Density-matrix conditions for a C₁₂H₁₂ non-Kekulé diradical with one square in the extended Hubbard model

The molecule is C₁₂H₁₂, with the SMILES [CH2]C(=C)C(=CC1=CC=C1)C([CH2])=C. Its 12 carbons, numbered in that order, have one π orbital each, and the 12 bonds are 1–2–3, 4–5–6–7–8–9, 10–11, 2–4, 4–10, 6–9 and 10–12. The Hamiltonian is H = −t Σ hᵢⱼ + U Σ nᵢ↑nᵢ↓ + V Σ (nᵢ − 1)(nⱼ − 1), where hᵢⱼ = Σσ (c†ᵢσ cⱼσ + h.c.) hops along a bond. Here t = 1, U = 3 and V = 0.5 on the bonds, so energies are in units of t.

We bound E₀, the lowest energy of this finite lattice model with 12 π electrons and any spin, by minimizing ⟨H⟩ under conditions that every two-electron density matrix obeys. The dual solutions are verified in interval arithmetic.

Bounds are rounded outwards (lower ones down, upper ones up). Gaps, gains and their percentages come from the printed numbers.

The Hückel levels are ±2.288, ±2, ±1.414, ±0.874 and 0 (four times), so 12 free electrons leave an open shell, with four in the four orbitals at 0. The best determinant found, with Sᶻ = 1, gives E₀ ≤ −7.408 and a Lanczos vector of spin 1 over 853,776 determinants gives E₀ ≤ −8.063, a correlation energy of 0.655.

Averaged over spin rotations and the 16 permutations of the atoms that preserve H, the one- and two-electron density matrices have 1228 distinct entries, which fix ⟨H⟩ and are tied by ⟨Σnᵢ⟩ = 12 and ⟨c†c(Σnᵢ − 12)⟩ = 0. Condition D asks for ⟨A†A⟩ ≥ 0 for every combination A of products cc, which gives blocks of 78 singlet and 66 triplet pairs. Alone, it lets all 66 electron pairs take the ground state of two electrons with the one-body terms divided by 11, after the products of charges are expanded. That energy is at least −0.6070 for a singlet and −0.6067 for a triplet, so E₀ ≥ 6 + 66×(−0.6070) = −34.0620. This puts 6.90 electrons in one orbital.

Q does the same for c†c†, and G for c†c less a constant, with 144 charge and 144 spin operators. T1 and T2 ask for ⟨A†A + AA†⟩ ≥ 0 with A made of ccc or of c†cc, in which three-electron terms cancel. Here their terms lie on at most two atoms or on one of the 16 connected triples. Symmetry splits the blocks further.

conditions | largest block | seconds | E₀ ≥ | gap/correlation energy
DQ | 34 | 1.6 | −10.198 | 326%
DG | 56 | 6.0 | −8.447 | 59%
DQG | 56 | 6.5 | −8.383 | 49%
DQG + T1 | 63 | 8.6 | −8.275 | 32%
DQG + T2 terms within a bond | 56 | 6.8 | −8.383 | 49%
DQG + T2 terms on any two atoms | 154 | 12 | −8.282 | 33%
DQG + T1 + T2 | 196 | 19 | −8.218 | 24%

The optima found violate the missing conditions by these lowest eigenvalues, for A with a unit vector of coefficients over distinct products of spin orbitals.

optimum | Q (singlet, triplet) | G (charge, spin) | T1 (spin ½, 3/2) | T2 (spin ½, 3/2)
D | −4.9, −4.9 | −29, −35 | −4.8, −2.0 | −19, −19
DQ | imposed | −1.0, −0.24 | −0.46, −0.096 | −0.72, −0.27
DG | −0.067, −0.0086 | imposed | −0.049, −0.023 | −0.068, −0.027
DQG | imposed | imposed | −0.014, −0.022 | −0.021, −0.026
DQG + T1 | imposed | imposed | imposed | −0.032, −0.012

A most violated T2 operator at the DQG optimum has 0%, 74% and 26% of its weight on one, two and three atoms. Of the 0.165 that T1 and T2 gain together, T1 alone brings 65% and T2 within bonds 0%. Taking one block out of DQG lowers its unrounded bound by 1.283 for G's charge block, 0.317 for G's spin block, 0.060 for D's singlets and 0.060 for Q's singlets, and by under 0.001 for D's triplets or Q's triplets. Some of the uncertified optimal moments compare with the symmetry-averaged trial state's as follows.

moment | DQ | DQG | all five | trial state
⟨n₄⟩ | 1.000 | 1.000 | 1.001 | 1.000
⟨n₁↑n₁↓⟩ | 0.072 | 0.078 | 0.080 | 0.084
⟨n₂↑n₂↓⟩ | 0.117 | 0.157 | 0.163 | 0.167
⟨n₄↑n₄↓⟩ | 0.111 | 0.136 | 0.151 | 0.155
⟨n₅↑n₅↓⟩ | 0.106 | 0.136 | 0.146 | 0.149
⟨n₆↑n₆↓⟩ | 0.097 | 0.132 | 0.140 | 0.144
⟨h₁₂⟩ | 1.141 | 1.114 | 1.106 | 1.127
⟨h₂₄⟩ | 0.679 | 0.790 | 0.805 | 0.749
⟨h₄₅⟩ | 1.258 | 1.123 | 1.150 | 1.172
⟨h₅₆⟩ | 0.851 | 1.099 | 1.101 | 1.074
⟨h₆₇⟩ | 0.772 | 0.771 | 0.771 | 0.769
⟨S₁·S₂⟩ | −0.445 | −0.310 | −0.289 | −0.285
⟨S₂·S₄⟩ | −0.170 | −0.153 | −0.141 | −0.116
⟨S₄·S₅⟩ | −0.458 | −0.278 | −0.278 | −0.281
⟨S₅·S₆⟩ | −0.262 | −0.275 | −0.265 | −0.245
natural occupation 5 | 1.000 | 1.000 | 1.000 | 1.000
natural occupation 6 | 1.000 | 1.000 | 1.000 | 1.000
natural occupation 7 | 1.000 | 1.000 | 1.000 | 1.000
natural occupation 8 | 1.000 | 1.000 | 1.000 | 1.000

As the electron number N varies, the first three rungs give these lower bounds.

N | best determinant | trial spin | E₀ ≤ | DQ | DG | DQG | last gap/correlation energy
10 | −8.677 | 1 | −9.466 | −11.569 | −10.158 | −10.059 | 75%
11 | −8.217 | 3/2 | −8.951 | −11.142 | −9.541 | −9.440 | 67%
12 | −7.408 | 1 | −8.063 | −10.198 | −8.447 | −8.383 | 49%
13 | −5.217 | 3/2 | −5.951 | −8.142 | −6.775 | −6.440 | 67%
14 | −2.677 | 1 | −3.466 | −5.569 | −4.671 | −4.059 | 75%